Bounds on the pair-binding energy of a 12-site piece of the triangular lattice in the attractive Hubbard model

The sites, with one orbital each, lie on a triangular grid:

   1   2
 3   4   5   6
   7   8   9  10
        11  12

The 23 nearest-neighbour bonds are 1–2, 3–4–5–6, 7–8–9–10, 11–12, 1–3, 1–4, 2–4, 2–5, 3–7, 4–7, 4–8, 5–8, 5–9, 6–9, 6–10, 8–11, 9–11, 9–12 and 10–12. The Hamiltonian is H = −t Σ hᵢⱼ + U Σ nᵢ↑nᵢ↓, where hᵢⱼ = Σσ (c†ᵢσ cⱼσ + h.c.) hops along a bond. Here t = 1 and U = −3, so energies are in units of t.

E(N) is the lowest energy of this finite lattice model with N electrons and any spin. We bound Δ = E(14) + E(12) − 2E(13).

Bounds are rounded outwards (lower ones down, upper ones up). Differences and percentages come from the printed numbers.

The one-electron levels are −4.193, −2.935, −1.303, −1, −0.618, 0.463, 1, 1.193, 1.473, 1.618, 2 and 2.303, so 13 free electrons leave an open shell, with one in the orbital at 1. Site by site, the frontier orbital is (0.41, 0, −0.41, 0, −0.41, 0, 0, 0.41, 0, 0.41, 0, −0.41) at 1.

energy | N = 12 | N = 13 | N = 14 | second difference
free electrons | −19.172 | −18.172 | −17.172 | 0.000
least interaction energy | −18 | −18 | −21 | −3
best determinant found (upper bounds) | −28.643 | −29.247 | −30.310 | −0.459
Lanczos vector (upper bounds) | −30.020 | −30.358 | −31.671 | −0.975

The Lanczos vectors have spins 0, 1/2 and 0. To prove Δ < 0, a lower bound on E(13) must exceed the mean of its neighbours' upper bounds, −30.8455. For each N we minimize ⟨H⟩ over moments for which ⟨A†B⟩ is a positive semidefinite matrix and ⟨A†(Σnᵢ − N)⟩ = 0, averaging over the four permutations of the sites that preserve H, and verify the dual solution in interval arithmetic. For N = 13 every multiplet has a member with total Sᶻ = ½, so that is fixed too. Rung 0 draws A and B from 1, cᵢσ, nᵢ, nᵢ↑nᵢ↓, cᵢ↑cᵢ↓ and the spins Sᵢ, and each later rung adds a family, all together with adjoints, spin-rotated images and i ↔ j.

rung | added | most moments | seconds | E(12) ≥ | E(13) ≥ | E(14) ≥ | Δ ≥ | Δ ≤
0 | – | 261 | 0.2 | −37.173 | −36.173 | −38.173 | −14.630 | 10.655
1 | nᵢ↓cᵢ↑ on the 12 sites | 371 | 0.2 | −31.208 | −31.772 | −32.902 | −3.394 | 1.853
2 | c†ⱼ↓cᵢ↑cᵢ↓ on the 23 bonds | 1300 | 2.7 | −31.054 | −31.657 | −32.773 | −3.111 | 1.623
3 | nᵢcⱼ↑ on the 23 bonds | 2875 | 14 | −30.463 | −31.015 | −32.137 | −1.884 | 0.339
4 | c†ᵢσ cⱼσ′ and cᵢσ cⱼσ′ on the 23 bonds | 4172 | 42 | −30.446 | −31.011 | −32.124 | −1.854 | 0.331

No rung decides the sign of Δ, which the trial states put at −0.975. The last brackets on the three energies are 0.426, 0.653 and 0.453 wide, which makes that on Δ 2.185 wide, or 224% of the trial states' |Δ|.

Rung 3 gives these bounds when it is told less about the sector. With only the mean number fixed, it admits an equal mixture of 12 and 14 electrons, so no list of operators could prove Δ < 0.

rung 3 with | E(12) ≥ | E(13) ≥ | E(14) ≥ | Δ ≥ | Δ ≤
no condition on Sᶻ | −30.463 | −31.362 | −32.137 | −1.884 | 1.033
only ⟨Σnᵢ⟩ = N | −30.463 | −31.362 | −32.138 | −1.885 | 1.033

These are some of the last rung's uncertified moments, with the symmetry-averaged trial states' in brackets.

moment | N = 12 | N = 13 | N = 14
⟨n₁⟩ | 1.078 (1.076) | 1.206 (1.290) | 1.316 (1.337)
⟨n₂⟩ | 1.158 (1.200) | 1.215 (1.161) | 1.307 (1.321)
⟨n₄⟩ | 0.615 (0.590) | 0.632 (0.588) | 0.654 (0.604)
⟨n₅⟩ | 0.913 (0.859) | 1.025 (1.010) | 1.101 (1.079)
Σ⟨nᵢ↑nᵢ↓⟩ | 4.291 (4.167) | 4.763 (4.536) | 5.489 (5.419)

Around other electron numbers, rung 2 gives:

N | E(N) ≥ | E(N) ≤ | Δ ≥ | trial Δ | Δ ≤
9 | −26.564 | −25.612 | – | – | –
10 | −28.574 | −27.804 | −0.472 | 1.447 | 2.987
11 | −29.516 | −28.549 | −2.530 | −0.726 | 1.208
12 | −31.054 | −30.020 | −1.133 | 1.133 | 3.201
13 | −31.657 | −30.358 | −3.111 | −0.975 | 1.623
14 | −32.773 | −31.671 | −1.517 | 1.096 | 3.300
15 | −33.202 | −31.888 | −3.050 | −0.972 | 1.656
16 | −34.053 | −33.077 | −1.351 | 1.094 | 3.046
17 | −34.303 | −33.172 | – | – | –